A correlation in the Ising antiferromagnet on the ruby lattice

The infinite ruby lattice has sites A to F in each cell (x,y). The bonds are A–B, A–C, A–D(−1,0), A–E(0,−1), B–C, B–D, B–F(0,−1), C–E, C–F(−1,0), D–E, D–F, E–F and their translates, where a bare letter means cell 0. Each site has a spin + or −, and δᵢⱼ is 1 for equal spins and 0 otherwise. The Boltzmann weight has a factor (3/5)^δᵢⱼ for each bond. Up to a shift of the energy's zero, that is H = −ΣJσᵢσⱼ with βJ = −0.255. Bound ⟨δᵢⱼ⟩ on sites B and F(0,−1), averaged over the lattice's symmetries, in any periodic Gibbs state.

Bounds are rounded outwards (lower ones down, upper ones up), and the gaps between them come from the printed numbers.

Averaging over lattice symmetries and reversing all spins keeps a state Gibbs. In a Gibbs state any finite set of free sites has Boltzmann probabilities given its boundary (the Dobrushin–Lanford–Ruelle equations), but the boundary's distribution is unknown. So any quantity's average lies between its least and greatest conditional mean, and terms that average to zero by symmetry may be added to it first. The tables give these conditional means, with one boundary state for each distinct row of means, and in each ⟨X⟩ is the wanted average.

Let site 0 = A be free, with the boundary 1 = B, 2 = C, 3 = D(−1,0), 4 = E(0,−1). Take X = (δ₀₃ + δ₀₄)/2, Y = (δ₀₁ + δ₀₂)/2 and V = δ₁₂. By symmetry ⟨Y⟩ = ⟨V⟩.
boundary | odds +:− | X | Y | V | X − (1/9)(Y − V)
++++ | 81:625 | 81/706 | 81/706 | 1 | 0.213
+++− | 9:25 | 1/2 | 9/34 | 1 | 0.582
++−− | 1:1 | 1/2 | 1/2 | 1 | 0.556
+−++ | 9:25 | 9/34 | 1/2 | 0 | 32/153
+−+− | 1:1 | 1/2 | 1/2 | 0 | 0.444
X − (1/9)(Y − V) is least at +−++, so ⟨X⟩ ≥ 32/153. X is greatest at +++−, ++−− and +−+−, so ⟨X⟩ ≤ 1/2.

Let sites 0 = D(−1,0) and 1 = A be free, with the boundary 2 = B(−1,0), 3 = E(−1,0), 4 = F(−1,0), 5 = B, 6 = C, 7 = E(0,−1). Take X = δ₀₁, Y = (δ₀₃ + δ₁₅)/2, V = (δ₃₄ + δ₅₆)/2 and W = (δ₀₂ + δ₁₇)/2. By symmetry ⟨Y⟩ = ⟨V⟩ and ⟨X⟩ = ⟨W⟩.
boundary | odds ++:+−:−+:−− | X | Y | V | W | X − (1/12)(Y − V) + (5/14)(X − W) | X + (1/19)(Y − V) − (8/25)(X − W)
++++++ | 729:5625:5625:15625 | 0.5925 | 0.2302 | 1 | 0.2302 | 0.786 | 0.436
+++++− | 81:225:625:625 | 353/778 | 253/778 | 1 | 289/778 | 0.539 | 0.392
++++−+ | 81:225:625:625 | 353/778 | 253/778 | 1/2 | 253/778 | 0.514 | 0.403
++++−− | 81:81:625:225 | 153/506 | 217/506 | 1/2 | 117/506 | 0.334 | 0.276
+++−++ | 81:225:625:625 | 353/778 | 289/778 | 1/2 | 253/778 | 0.510 | 0.406
+++−+− | 81:81:625:225 | 153/506 | 117/506 | 1/2 | 117/506 | 0.350 | 0.265
+++−−+ | 81:81:625:225 | 153/506 | 117/506 | 1 | 217/506 | 0.321 | 0.302
+++−−− | 2025:729:15625:2025 | 0.1985 | 0.1350 | 1 | 0.1350 | 0.293 | 0.133
++−++− | 9:25:25:25 | 17/42 | 17/42 | 1/2 | 1/2 | 0.379 | 0.430
++−+−+ | 9:25:25:25 | 17/42 | 17/42 | 0 | 17/42 | 0.371 | 0.426
++−+−− | 9:9:25:9 | 9/26 | 1/2 | 0 | 9/26 | 0.304 | 0.372
++−−++ | 9:25:25:25 | 17/42 | 1/2 | 0 | 17/42 | 0.363 | 0.431
++−−+− | 9:9:25:9 | 9/26 | 9/26 | 0 | 9/26 | 0.317 | 0.364
++−−−+ | 9:9:25:9 | 9/26 | 9/26 | 1/2 | 1/2 | 0.304 | 0.387
+−+++− | 9:25:25:25 | 17/42 | 1/2 | 1/2 | 1/2 | 0.371 | 0.435
+−++−− | 9:9:25:9 | 9/26 | 17/26 | 0 | 9/26 | 0.292 | 0.381
+−+−++ | 9:25:25:25 | 17/42 | 25/42 | 0 | 17/42 | 0.355 | 58/133
+−+−−+ | 9:9:25:9 | 9/26 | 1/2 | 1/2 | 1/2 | 0.291 | 0.395
+−−++− | 9:25:9:9 | 9/26 | 9/26 | 1 | 17/26 | 635/2184 | 0.410
+−−−−+ | 25:25:25:9 | 17/42 | 17/42 | 1 | 25/42 | 0.386 | 0.434
X − (1/12)(Y − V) + (5/14)(X − W) is least at +−−++−, so ⟨X⟩ ≥ 635/2184. X + (1/19)(Y − V) − (8/25)(X − W) is greatest at +−+−++, so ⟨X⟩ ≤ 58/133.

Using every such identity gives a linear program for the boundary states' probabilities. Each row below adds one set of free sites, which replaces any that it contains. Gaps are relative to |⟨δᵢⱼ⟩ − 1/2|, the distance from random states, which is 0.129 at the last row's midpoint.
region added | unknowns | ⟨δᵢⱼ⟩ ≥ | ⟨δᵢⱼ⟩ ≤ | gap | time
each single site | 6 | 0.210 | 0.500 | 225% | <0.01 s
A, B | 10 | 0.251 | 0.500 | 193% | <0.01 s
D(−1,0), A | 30 | 0.313 | 0.433 | 93% | 0.02 s
E(0,−1), A, B | 32 | 0.317 | 0.413 | 74% | 0.02 s
A, B, C | 42 | 0.321 | 0.413 | 71% | 0.03 s
E(0,−1), F(0,−1), A, B | 24 | 0.321 | 0.413 | 71% | 0.01 s
D(−1,0), F(−1,0), A, B, C | 36 | 0.340 | 0.403 | 49% | 0.02 s
B(−1,0), C(−1,0), D(−1,0), E(−1,0), A, C | 164 | 0.363 | 0.378 | 12% | 0.2 s
B(−1,0), C(−1,0), D(−1,0), E(−1,0), F(−1,0), A, C | 72 | 0.363 | 0.378 | 12% | 0.09 s
B(0,−1), C(0,−1), D(0,−1), E(0,−1), F(0,−1), A(1,−1), A, B | 256 | 0.365 | 0.377 | 9.3% | 2 s

In row 9, the range is [0.322, 0.399] from one region and its own symmetries alone, the same with identities between single sites and [0.363, 0.378] with those between pairs. With the weight (3/5)^(δᵢⱼ) changed to w^(δᵢⱼ), row 9 gives [0.126, 0.247] at w = 1/4, [0.240, 0.305] at w = 2/5, [0.426, 0.429] at w = 3/4 and [0.454, 0.455] at w = 5/6.